Closed-walk bounds for the Kitaev model on a planar tiling (4.6²; 6².8), K = (3, 3, 1, 3)

Spins 1/2, with their three Pauli matrices Γ, sit on an infinite planar tiling with the polygons (4.6²; 6².8) around its vertices. Its 2D cell has twelve sites (A1 to A4, B1 to B4, C1 to C4), and B1(0,−1) is B1 shifted by (0,−1) cells. Each cell's 18 bonds form four symmetry classes:
class 1, K₁ = 3: A1–B1, A1–B2, A2–B1(0,−1), A2–B4, A3–B3, A3–B4(−1,1), A4–B2(−1,0), A4–B3 (making octagons)
class 2, K₂ = 3: C1–C2, C1–C3, C2–C4, C3–C4 (making squares)
class 3, K₃ = 1: B1–B3, B2–B4 (making dimers)
class 4, K₄ = 3: A1–C1, A2–C2, A3–C4(0,1), A4–C3 (making dimers)
A site uses a different Γ for each of its bonds in H = Σ K ΓᵢΓⱼ. Bound the ground-state energy per site, e, without assuming a flux sector.

Bounds are rounded outwards (lower ones down, upper ones up), and any percentage after “over” down. Gaps come from the printed bounds.

Kitaev's mapping turns H into free Majorana fermions with conserved bond signs uᵢⱼ = −uⱼᵢ = ±1. For the best signs, e = −⟨|ε|⟩/2, averaged over the eigenvalues ε of Mᵢⱼ = iKuᵢⱼ. Row sums show |ε| ≤ 9. The moments μₙ = ⟨εⁿ⟩ count closed walks, and odd loops cancel against their reverses. Let w₁, w₂, w₃, w₄ be the mean product of iu around these loops, from −1 (π flux) to 1:
w₁: C1–C2–C4–C3, one square a cell
w₂: A1–B1–B3–A4–C3–C1, four hexagons a cell
w₃: A1–B2–B4–A2–C2–C4–C3–C1, four octagons a cell
w₄: A1–B1–A2(0,1)–B4(0,1)–A3(1,0)–B3(1,0)–A4(1,0)–B2, one octagon a cell
With ΣK² = 27 at A1, 19 at B1 and 27 at C1,
  μ₂ = 73/3
  μ₄ = 2989/3 + 54w₁
  μ₆ = 142021/3 + 5832w₁ + 972w₂
  μ₈ = 7292575/3 + 489888w₁ + 129600w₂ + 11664w₃ + 8748w₄

Cauchy–Schwarz gives e ≥ −√μ₂/2 ≥ −2.4665. An even polynomial that touches t = |ε| from above at 3 and 7 uses more:
  53361 + 9223t² − 137t⁴ + t⁶ − 42000t = (t − 3)²(t − 7)²(121 + 20t + t²) ≥ 0.
Averaging gives 42000⟨|ε|⟩ ≤ 188630 − 1566w₁ + 972w₂, which is at most 191168, at w₁ = −1 and w₂ = 1. So e ≥ −5974/2625 > −2.2759.

For a trial sector, take u = 1 along each bond as listed, but −1 on A2–B1(0,−1) and C2–C4, repeated in every cell. Then w₁ = −1, w₂ = 1, w₃ = −1 and w₄ = −1, and this sector has μ₄ = 2827/3 and μ₆ = 127441/3. Hölder's inequality gives e ≤ −√(μ₂³/μ₄)/2 ≤ −1.9551, and polynomials under |ε| of degree 8, 12, 16 and 60 give −2.1377, −2.2003, −2.2162 and −2.2372. An uncertified band sum is −2.2374.

Any even polynomial above |ε| on [0, 9] bounds e from below once every loop is given its worst flux. A linear program picks one of each degree, and Sturm's theorem checks it. The last two columns describe the uncertified optimum, and like the gap they use the loop relations.
degree | loop types | e ≥ | with loop relations | relative gap to −2.2372 | touches at t | w₁, w₂, w₃, w₄
2 | 0 | −2.4665 | −2.4665 | 10% | 4.9 | –
4 | 1 | −2.3634 | −2.3634 | 5.6% | 4.3, 9.0 | −1
6 | 2 | −2.2754 | −2.2754 | 1.7% | 3.0, 6.9 | −1, 1
8 | 4 | −2.2645 | −2.2645 | 1.2% | 2.8, 6.6, 9.0 | −1, 1, −1, −1
10 | 7 | −2.2505 | −2.2495 | 0.55% | 2.3, 5.4, 7.3 | −1, 1, −1, −1
12 | 12 | −2.2484 | −2.2475 | 0.46% | 2.2, 5.1, 7.2, 9.0 | −1, 1, −1, −1
14 | 24 | −2.2470 | −2.2418 | 0.21% | 1.9, 3.9, 6.0, 7.4 | −1, 1, −1, −1
16 | 48 | −2.2469 | −2.2409 | 0.17% | 1.8, 3.7, 5.9, 7.4, 9.0 | −1, 1, −1, −1
18 | 117 | −2.2469 | −2.2392 | 0.089% | 1.6, 3.3, 5.5, 6.6, 7.4 | −1.00, 1, −1.00, −1.00
The 4940 loop relations at degree 18 are among the linear inequalities that follow when two loops' signs fix that of a third.

The best lower bound is the table's entry for degree 18 with loop relations, from a separate polynomial that isn't printed. So −2.2392 ≤ e ≤ −2.2372. At degree 18 with the loop relations, w₁ ≥ −0.93 would force e ≥ −2.2369, so over 96% of those squares have π flux; and w₂ ≤ 0.86 would force e ≥ −2.2370, so over 93% of those hexagons have zero flux; and w₃ ≥ −0.86 would force e ≥ −2.2370, so over 93% of those octagons have π flux. Only w₁, w₂ and w₃ were tested in this way.